Testing the largest local energy for a quadratic-plus-sextic potential on the line

(a) A particle on the line has H = −d²/dx² + V with V = 2x⁶ + x²/4 (ħ²/2m = 1). E₀ is its lowest energy. The ground state has no node, so work among even states. By symmetry all formulas are written for x > 0. Let φ > 0 have −φ′/φ = W, where W = 3x³/2 + 3x/2. Prove or refute the claim E₀ ≤ sup Hφ/φ.
(b) As in (a), with V = 2x⁶ + 2x² and W = 3x³/2 + 4x.
(c) As in (a), with V = 2x⁶ + 9x² and W = 2x³ + 3x.

Bounds are rounded outwards (lower ones down, upper ones up). Gaps and percentages come from the rounded numbers as printed.

(a) The local energy is U = Hφ/φ = V + W′ − W². Here
  W′ = 9x²/2 + 3/2 and W² = 9x⁶/4 + 9x⁴/2 + 9x²/4
  U = −x⁶/4 − 9x⁴/2 + 5x²/2 + 3/2
  37/20 − U = x⁶/4 + 9x⁴/2 − 5x²/2 + 7/20 = (125/28)(x² − 7/25)² + x⁶/4 + x⁴/28 ≥ 0
so sup U ≤ 37/20 = 1.85. As φ = e^(−3x⁴/8 − 3x²/4) decays, its energy is an average of U, and the claim is true.

The other half of Barta's inequality, E₀ ≥ inf U, holds for any other W too, and needs no decay. With W = kx³ + bx² + ax, U = (2 − k²)x⁶ − 2bkx⁵ − (2ak + b²)x⁴ − 2abx³ + (−a² + 3k + 1/4)x² + 2bx + a, and inf U is largest near a = 1.48, b = −0.379 and k = 1.12. For W = 29x³/25 − 2x²/5 + 37x/25,
  W′ = 87x²/25 − 4x/5 + 37/25 and W² = 841x⁶/625 − 116x⁵/125 + 2246x⁴/625 − 148x³/125 + 1369x²/625
  U = 409x⁶/625 + 116x⁵/125 − 2246x⁴/625 + 148x³/125 + 3849x²/2500 − 4x/5 + 37/25
  U − 69/50 = (x − 1)²[(x − 1/4)²(409x²/625 + 641x/250 + 12167/10000) + (1/4)(x − 307/1000)² + 197/500000] + 27x²/2500 + x/625 ≥ 0
so E₀ ≥ 69/50 = 1.38.

Upper bound. Take ψ = (1 + x²)χ with χ = e^(−7x²/4), so that ψ′/χ = −7x³/2 − 3x/2. Averaging over the normalized χ², ⟨xⁿ⁺²⟩/⟨xⁿ⟩ = (n + 1)/7, so ⟨x²⟩ = 1/7, ⟨x⁴⟩ = 3/49, ⟨x⁶⟩ = 15/343, ⟨x⁸⟩ = 15/343 and ⟨x¹⁰⟩ = 135/2401. Then
  norm = ⟨x⁴ + 2x² + 1⟩ = 3/49 + 2/7 + 1 = 66/49
  kinetic = ⟨49x⁶/4 + 21x⁴/2 + 9x²/4⟩ = 15/28 + 9/14 + 9/28 = 3/2
  potential = ⟨2x¹⁰ + 4x⁸ + 9x⁶/4 + x⁴/2 + x²/4⟩ = 270/2401 + 60/343 + 135/1372 + 3/98 + 1/28 = 2171/4802
and E₀ ≤ (3/2 + 2171/4802)/(66/49) = 4687/3234 < 1.450.

So 1.380 ≤ E₀ ≤ 1.450, a gap of 4.9% of the zero-point energy. Numerically (uncertified) E₀ ≈ 1.4255. On the same scale the lower bound misses it by 3.2%, and the upper bounds 1.850 and 1.450 by 30% and 1.7%.

(b) Here
  W′ = 9x²/2 + 4 and W² = 9x⁶/4 + 12x⁴ + 16x²
  U = −x⁶/4 − 12x⁴ − 19x²/2 + 4
  4 − U = x⁶/4 + 12x⁴ + 19x²/2 ≥ 0
so sup U ≤ 4. As φ = e^(−3x⁴/8 − 2x²) decays, its energy is an average of U, and the claim is true.

With W = kx³ + bx² + ax, U = (2 − k²)x⁶ − 2bkx⁵ − (2ak + b²)x⁴ − 2abx³ + (−a² + 3k + 2)x² + 2bx + a, and inf U is largest near a = 1.88, b = −0.339 and k = 0.949. For W = x³ − 2x²/5 + 19x/10,
  W′ = 3x² − 4x/5 + 19/10 and W² = x⁶ − 4x⁵/5 + 99x⁴/25 − 38x³/25 + 361x²/100
  U = x⁶ + 4x⁵/5 − 99x⁴/25 + 38x³/25 + 139x²/100 − 4x/5 + 19/10
  U − 179/100 = (x − 11/12)²[(x − 1/4)²(x² + 47x/15 + 769/600) + (1/4)(x − 9/20)² + 43x/12100 + 19/105600] + 6307x³/261360 + 359x²/25344 ≥ 0
so E₀ ≥ 179/100 = 1.79.

Upper bound. The state ψ = e^(−ax²/2) has ⟨xⁿ⁺²⟩/⟨xⁿ⟩ = (n + 1)/(2a), and kinetic energy a/2. So ⟨H⟩ = a/2 + 15/(4a³) + 1/a, which has a minimum near a = 2.42, and a = 5/2 gives E₀ ≤ 5/4 + 6/25 + 2/5 = 189/100 = 1.89.

So 1.790 ≤ E₀ ≤ 1.890, a gap of 5.4% of the zero-point energy. Numerically (uncertified) E₀ ≈ 1.8399. On the same scale the lower bound misses it by 2.7%, and the upper bounds 4.000 and 1.890 by 117% and 2.7%.

(c) Here
  W′ = 6x² + 3 and W² = 4x⁶ + 12x⁴ + 9x²
  U = −2x⁶ − 12x⁴ + 6x² + 3
  15/4 − U = 2x⁶ + 12x⁴ − 6x² + 3/4 = 12(x² − 1/4)² + 2x⁶ ≥ 0
so sup U ≤ 15/4 = 3.75. As φ = e^(−x⁴/2 − 3x²/2) decays, its energy is an average of U, and the claim is true.

With W = bx³ + ax, U = (2 − b²)x⁶ − 2abx⁴ + (−a² + 3b + 9)x² + a, and inf U is largest near a = 3.07 and b = 0.291. For W = 3x³/10 + 123x/40,
  W′ = 9x²/10 + 123/40 and W² = 9x⁶/100 + 369x⁴/200 + 15129x²/1600
  U = 191x⁶/100 − 369x⁴/200 + 711x²/1600 + 123/40
  U − 4911/1600 = (x² − 1/2)²(191x²/100 + 11/640) + (153/3200)(x² − 1/6)² ≥ 0
so E₀ ≥ 4911/1600 > 3.069.

Upper bound. The state ψ = e^(−ax²/2) has ⟨xⁿ⁺²⟩/⟨xⁿ⟩ = (n + 1)/(2a), and kinetic energy a/2. So ⟨H⟩ = a/2 + 15/(4a³) + 9/(2a), which has a minimum near a = 3.32, and a = 3 gives E₀ ≤ 3/2 + 5/36 + 3/2 = 113/36 < 3.139.

So 3.069 ≤ E₀ ≤ 3.139, a gap of 2.3% of the zero-point energy. Numerically (uncertified) E₀ ≈ 3.1108. On the same scale the lower bound misses it by 1.3%, and the upper bounds 3.750 and 3.139 by 21% and 0.91%.